Weighted clusters for the spin-1/2 Heisenberg model in a field on the fluorite net, h = 2.5

Spins 1/2 sit on the infinite fluorite net (eight- and four-coordinated sites). Its 3D cell has three sites (A, B1, B2), and B1(1,0,0) is B1 shifted by (1,0,0) cells. Each cell's eight bonds are equivalent, with J = 1: A–B1, A–B1(1,0,0), A–B1(0,1,0), A–B1(0,0,−1), A–B2, A–B2(0,1,0), A–B2(−1,1,0), A–B2(0,1,1).
H = Σ J Sᵢ·Sⱼ − h Σ Sᶻᵢ counts each bond once, with h = 2.5 and ħ = 1. Bound the ground-state energy per site, e.

Bounds are rounded outwards (lower ones down, upper ones up), and the levels in the term-by-term sum down. Unless stated otherwise, gaps and percentages come from the printed numbers.

Let c be the mean of ⟨S·S⟩ over the bonds and m(A), m(B) those of ⟨Sᶻ⟩ over each letter's sites. Then e = (8/3)c − (5/6)m(A) − (5/3)m(B). Let each bond take the field 0.3125 |J| from an A site and 0.625 |J| from a B site. One bond splits by its total Sᶻ, with levels −0.25 ± √(0.5² + 0.15625²), −0.21875, 0.71875. Term by term, e ≥ −(8/3) × 0.7739 > −2.0638.

Any state bounds e from above. These repeat a unit along the given cell vectors, perhaps with commuting or disjoint gates on top, so that interval arithmetic can evaluate them on the infinite lattice.
optimized unit | repeated by | e ≤
three unentangled spins | (1,0,0) (0,1,0) (0,0,1) | −1.0937
three spins with 8 commuting gates exp(−iθSᶻSᶻ), one a bond, in local axes | (1,0,0) (0,1,0) (0,0,1) | −1.2020
one 15-site cluster | (1,0,2) (1,−1,−1) (0,2,1) | −1.1578
one 15-site cluster joined by three 4-site and one 3-site gate | (1,0,2) (1,−1,−1) (0,2,1) | −1.1944

For Anderson's cluster bound, spread one cell's total couplings, 8 for c, −2.5 for m(A) and −5 for m(B), over the matching terms in a cluster, to make an operator W. Averaged over its symmetry copies, ⟨W⟩ = 3e in the ground state, so e ≥ λ/3 for its lowest eigenvalue λ. The weights can be tuned, and other terms added with weights that cancel over equivalent places, since neither changes that average. These are six of 42 clusters tried with tuned weights, each the best trade-off of bound and simplicity in its size range, except IV, picked as a weaker contrast:
I, B1 with its four neighbours: B1, A, A(−1,0,0), A(0,−1,0), A(0,0,1)
II, a square with two of its 16 neighbours and one further site: A, B1, A(0,−1,0), B2, A(−1,0,0), A(0,0,1), B2(−1,1,1)
III, a square with four of its 16 neighbours: A, B1, A(0,−1,0), B2, A(−1,0,0), A(0,0,1), A(1,−1,0), A(0,−1,−1)
IV, A with its eight neighbours: A, B1, B2, B1(1,0,0), B1(0,1,0), B1(0,0,−1), B2(0,1,0), B2(−1,1,0), B2(0,1,1)
V, A with its eight neighbours and three further sites: A, B1, B2(0,1,0), B1(1,0,0), B1(0,1,0), B1(0,0,−1), B2, B2(−1,1,0), B2(0,1,1), A(−1,0,0), A(0,−1,0), A(0,0,1)
VI, a square with eight of its 16 neighbours and two further sites: A, B1, A(0,−1,0), B2, A(−1,0,0), A(0,0,1), A(1,−1,0), A(0,−1,−1), B1(1,−1,−1), B2(−1,1,1), B1(0,1,0), B1(0,−1,0), B2(0,1,0), B2(0,−1,0)

The table has certified lower bounds on e, with the number of free weights in brackets. The gap is from a row's best bound to the best trial state's energy, relative to that energy's magnitude, 1.2020.
cluster | sites | bonds | equal weights | tuned weights | added pair terms | added three-site terms | gap | seconds
I | 5 | 4 | −1.2746 | none free | none free | none free | 6.0% | <0.1
II | 7 | 8 | −1.3552 | −1.2702 (2) | −1.2696 (6) | −1.2692 (14) | 5.6% | 0.9
III | 8 | 8 | −1.2846 | −1.2635 (2) | −1.2583 (8) | −1.2558 (19) | 4.5% | 2
IV | 9 | 8 | −1.3562 | none free | none free | none free | 13% | 0.7
V | 12 | 14 | −1.4180 | −1.2569 (9) | −1.2504 (37) | −1.2502 (164)* | 4.0% | 53
VI | 14 | 16 | −1.4116 | −1.2568 (6) | −1.2435 (26) | not run | 3.5% | 28
A * marks a search that stopped early. On VI, tuned weights close 74% of the gap from −1.4116 and added pair terms 6.3%. The 8 sites of III beat the 9 of IV by 0.1004.

Number the sites of V from 1 to 12. Each row's terms share its weight evenly.
for | terms | equal weight | mean in a ground state of that W | tuned weight
c | 1–2 | 4/7 | −0.236 | 1.8
c | 1–3 | 4/7 | −0.290 | 0.22
c | 1–4, 1–5, 1–6 | 12/7 | −0.290 | 0.66
c | 1–7, 1–8, 1–9 | 12/7 | −0.311 | 0.69
c | 2–10, 2–11, 2–12 | 12/7 | −0.344 | 4.54
c | 7–11, 8–10, 9–12 | 12/7 | −0.267 | 0.09
m(A) | 1 | −0.625 | −0.305 | −0.83
m(A) | 10, 11, 12 | −1.875 | 0.080 | −1.67
m(B) | 2 | −0.625 | 0.153 | −4.51
m(B) | 3 | −0.625 | 0.475 | −0.06
m(B) | 4, 5, 6 | −1.875 | 0.475 | −0.18
m(B) | 7, 8, 9 | −1.875 | 0.338 | −0.25
Equal weights let m(B) be 0.153 on site 2 but 0.475 on the equivalent site 3. Tuning gives these two terms the weights −4.5 and −0.060, and both means become 0.398 in a mixture of the tuned W's lowest states. For total Sᶻ = 1, 2, 3, 4, 5, W's lowest levels are −3.7125, −3.7706, −3.7707, −3.6447, −3.2263, and no other sector goes below the least of them. With these rounded weights, interval Cholesky factorization proves W ≥ −3.7707, so e ≥ −1.2569.

That optimum still tells apart operators that the lattice makes equivalent. Added terms equalize the sets (a), (b) and (c) in turn, each the best of up to four tried, using six of the 28 further free weights.
set | added terms | mean just before its turn | weight
(a) | SˣSˣ + SʸSʸ on 2–4, 2–5, 2–6 | 0.079 | −0.696
(a) | SˣSˣ + SʸSʸ on 3–7, 3–8, 3–9 | 0.092 | 0.173
(a) | SˣSˣ + SʸSʸ on 4–5, 4–6, 5–6 | 0.093 | 0.264
(a) | SˣSˣ + SʸSʸ on 7–8, 7–9, 8–9 | 0.092 | 0.259
(b) | SˣSˣ + SʸSʸ on 1–10, 1–11, 1–12 | 0.147 | −0.38
(b) | SˣSˣ + SʸSʸ on 10–11, 10–12, 11–12 | 0.165 | 0.38
(c) | SˣSˣ + SʸSʸ on 2–7, 2–8, 2–9 | 0.075 | −0.7
(c) | SˣSˣ + SʸSʸ on 3–4, 3–5, 3–6 | 0.081 | 0.176
(c) | SˣSˣ + SʸSʸ on 4–7, 4–9, 5–8, 5–9, 6–7, 6–8 | 0.081 | 0.524
The twelve earlier weights are now 1.721, 0.262, 0.757, 0.758, 4.482, 0.02, −0.652, −1.848, −5.018, 0.058, −0.008, −0.032. With this rounding, W ≥ −3.7579, so e ≥ −1.2527, a gain of 0.0042. With unrounded weights, the three steps bring 62%, 25% and 13% of the gain. The table's −1.2504 comes from a separate certificate, with all 37 free weights tuned to seven decimals.

The best lower bound is the table's entry for VI with added pair terms, whose certificate isn't printed. So −1.2435 ≤ e ≤ −1.2020, which is 0.1083 to 0.1498 below the unentangled state's −1.0937. Diagonalizing 12 sites with periods (1,1,1) (1,−1,1) (1,−1,−1) gives an uncertified −1.2500, which the lower bound rules out for the infinite lattice.
uncertified mean | optimum of cluster VI | best trial state | difference × coefficient in e
c | −0.2985 | −0.2897 | 0.0235
m(A) | −0.2659 | −0.4133 | 0.1228
m(B) | 0.4014 | 0.4643 | −0.1048
The last column adds up to 0.0415, which is cluster VI's gap.

Retuning cluster V, without added terms, at other values of h gives these bounds, beside its uncertified means:
h | e ≥ | c | m(A) | m(B)
1 | −1.0011 | −0.31 | −0.33 | 0.42
1.5 | −1.0856 | −0.31 | −0.32 | 0.41
2 | −1.1705 | −0.31 | −0.30 | 0.41
3 | −1.3537 | −0.27 | −0.13 | 0.39
3.5 | −1.4713 | −0.22 | −0.03 | 0.39
4.5 | −1.7581 | −0.10 | 0.16 | 0.42
Used as a trial state at another h, the original ground state has energy e + (−(1/3)m(A) − (2/3)m(B))(h − 2.5), which can't be below that row's bound. Since e ≤ −1.2020, h = 3.5 gives (1/3)m(A) + (2/3)m(B) ≤ (−1.4713 + 1.2020)/(−1) ≤ 0.270 and h = 1 gives (1/3)m(A) + (2/3)m(B) ≥ (−1.0011 + 1.2020)/1.5 ≥ 0.133.